Local energies for the spin-1 XXZ model on two triangles that share a side

The bonds ⟨ij⟩ are 1–2, 1–3, 2–3, 2–4, 3–4. H = Σ J [Δ SᵢᶻSⱼᶻ − SᵢˣSⱼˣ − SᵢʸSⱼʸ], in the sector whose total Sᶻ is N below its maximum. Enclose the lowest eigenvalue E₀ for
  (a) N = 2; J = 2; Δ = 1/2
  (b) N = 2; J = 6 on 2–3 and 4 elsewhere; Δ = 1
  (c) N = 2; J = 2; Δ = −1/2

Bounds are rounded outwards (lower ones down, upper ones up). Percentages come from the rounded numbers as printed.

(a) Label each site by its number m of steps down from Sᶻ = 1, and write each coefficient as ψ times the root of the product of the binomial coefficients C(2, m). No off-diagonal element is positive, so by Perron–Frobenius some ground state is nonnegative and has every symmetry. Up to the site permutations (1 4) and (2 3), the amplitudes (with their weights) are ψ₁ on 2000 (2), ψ₂ on 1100 (16), ψ₃ on 1001 (4), ψ₄ on 0200 (2), ψ₅ on 0110 (4). The weight w counts the configurations that share an amplitude, times that product. H is symmetric for the squared norm Σ wψ², and ⟨H⟩ = Σ wψ(Hψ)/Σ wψ². On the amplitudes, H acts as
  (Hψ)₁ = ψ₁ − 8ψ₂
  (Hψ)₂ = −ψ₁ − ψ₂ − 2ψ₃ − ψ₄ − 2ψ₅
  (Hψ)₃ = −8ψ₂ + ψ₃
  (Hψ)₄ = −8ψ₂ − ψ₄ − 4ψ₅
  (Hψ)₅ = −8ψ₂ − 2ψ₄
The row sums are −7, −7, −7, −13, −10, so E₀ ≥ −13 (Gershgorin).

For any positive ψ, the lowest level is a weighted average of the entry-by-entry ratios Hψ/ψ, as the overlap of ψ with that nonnegative ground state shows. So the least ratio is a lower bound (Barta), while ⟨H⟩ is an upper bound. ψ = (2, 2, 2, 4, 3) gives Hψ = (−14, −18, −14, −32, −24), with ratios −7, −9, −7, −8, −8. The least gives E₀ ≥ −9, and ⟨H⟩ = (−56 − 576 − 112 − 256 − 288)/(8 + 64 + 16 + 32 + 36) = −322/39 ≤ −8.2564.

ψ = (6, 7, 6, 13, 10) gives Hψ = (−50, −58, −50, −109, −82), with ratios of about −8.33, −8.29, −8.33, −8.38, −8.2. The least gives E₀ ≥ −109/13 ≥ −8.3847, and ⟨H⟩ = (−600 − 6496 − 1200 − 2834 − 3280)/(72 + 784 + 144 + 338 + 400) = −655/79 ≤ −8.2911.

ψ = (37, 43, 37, 81, 61) gives Hψ = (−307, −357, −307, −669, −506), with ratios of about −8.30, −8.30, −8.30, −8.26, −8.30. The least gives E₀ ≥ −357/43 ≥ −8.3024, and ⟨H⟩ = (−22718 − 245616 − 45436 − 108378 − 123464)/(2738 + 29584 + 5476 + 13122 + 14884) ≤ −8.2914.

Hence −8.3024 ≤ E₀ ≤ −8.2914, a gap of 0.15% of the trial energy's depth below the best unsymmetrized configuration (at −1). Numerically (uncertified) E₀ ≈ −8.2915, so the lower bound has over 99% of the slack.

(b) Now
  (Hψ)₁ = 6ψ₁ − 16ψ₂
  (Hψ)₂ = −2ψ₁ − 2ψ₂ − 4ψ₃ − 2ψ₄ − 4ψ₅
  (Hψ)₃ = −16ψ₂ + 6ψ₃
  (Hψ)₄ = −16ψ₂ − 6ψ₄ − 12ψ₅
  (Hψ)₅ = −16ψ₂ − 6ψ₄
The row sums are −10, −14, −10, −34, −22, so E₀ ≥ −34.

ψ = (2, 2, 2, 5, 3) gives Hψ = (−20, −38, −20, −98, −62), with ratios of about −10, −19, −10, −19.6, −20.67. The least gives E₀ ≥ −62/3 ≥ −20.6667, and ⟨H⟩ = (−80 − 1216 − 160 − 980 − 744)/(8 + 64 + 16 + 50 + 36) = −530/29 ≤ −18.2758.

ψ = (4, 6, 4, 18, 11) gives Hψ = (−72, −116, −72, −336, −204), with ratios of about −18, −19.33, −18, −18.67, −18.55. The least gives E₀ ≥ −58/3 ≥ −19.3334, and ⟨H⟩ = (−576 − 11136 − 1152 − 12096 − 8976)/(32 + 576 + 64 + 648 + 484) = −8484/451 ≤ −18.8115.

ψ = (20, 31, 20, 90, 55) gives Hψ = (−376, −582, −376, −1696, −1036), with ratios of about −18.8, −18.77, −18.8, −18.84, −18.84. The least gives E₀ ≥ −848/45 ≥ −18.8445, and ⟨H⟩ = (−15040 − 288672 − 30080 − 305280 − 227920)/(800 + 15376 + 1600 + 16200 + 12100) ≤ −18.8165.

Hence −18.8445 ≤ E₀ ≤ −18.8165, a gap of 0.22% of the trial energy's depth below the best unsymmetrized configuration (at −6). Numerically E₀ ≈ −18.8166, so the lower bound has over 99% of the slack.

(c) Now
  (Hψ)₁ = −ψ₁ − 8ψ₂
  (Hψ)₂ = −ψ₁ − 3ψ₂ − 2ψ₃ − ψ₄ − 2ψ₅
  (Hψ)₃ = −8ψ₂ − ψ₃
  (Hψ)₄ = −8ψ₂ + ψ₄ − 4ψ₅
  (Hψ)₅ = −8ψ₂ − 2ψ₄
The row sums are −9, −9, −9, −11, −10, so E₀ ≥ −11.

ψ = (5, 5, 5, 6, 6) gives Hψ = (−45, −48, −45, −58, −52), with ratios of about −9, −9.6, −9, −9.67, −8.67. The least gives E₀ ≥ −29/3 ≥ −9.6667, and ⟨H⟩ = (−450 − 3840 − 900 − 696 − 1248)/(50 + 400 + 100 + 72 + 144) = −3567/383 ≤ −9.3133.

ψ = (9, 9, 9, 11, 10) gives Hψ = (−81, −85, −81, −101, −94), with ratios of about −9, −9.44, −9, −9.18, −9.4. The least gives E₀ ≥ −85/9 ≥ −9.4445, and ⟨H⟩ = (−1458 − 12240 − 2916 − 2222 − 3760)/(162 + 1296 + 324 + 242 + 400) = −1883/202 ≤ −9.3217.

ψ = (49, 51, 49, 62, 57) gives Hψ = (−457, −476, −457, −574, −532), with ratios of about −9.33, −9.33, −9.33, −9.26, −9.33. The least gives E₀ ≥ −28/3 ≥ −9.3334, and ⟨H⟩ = (−44786 − 388416 − 89572 − 71176 − 121296)/(4802 + 41616 + 9604 + 7688 + 12996) ≤ −9.3245.

Hence −9.3334 ≤ E₀ ≤ −9.3245, a gap of 0.11% of the trial energy's depth below the best unsymmetrized configuration (at −1). Numerically E₀ ≈ −9.32456, so the lower bound has over 99% of the slack.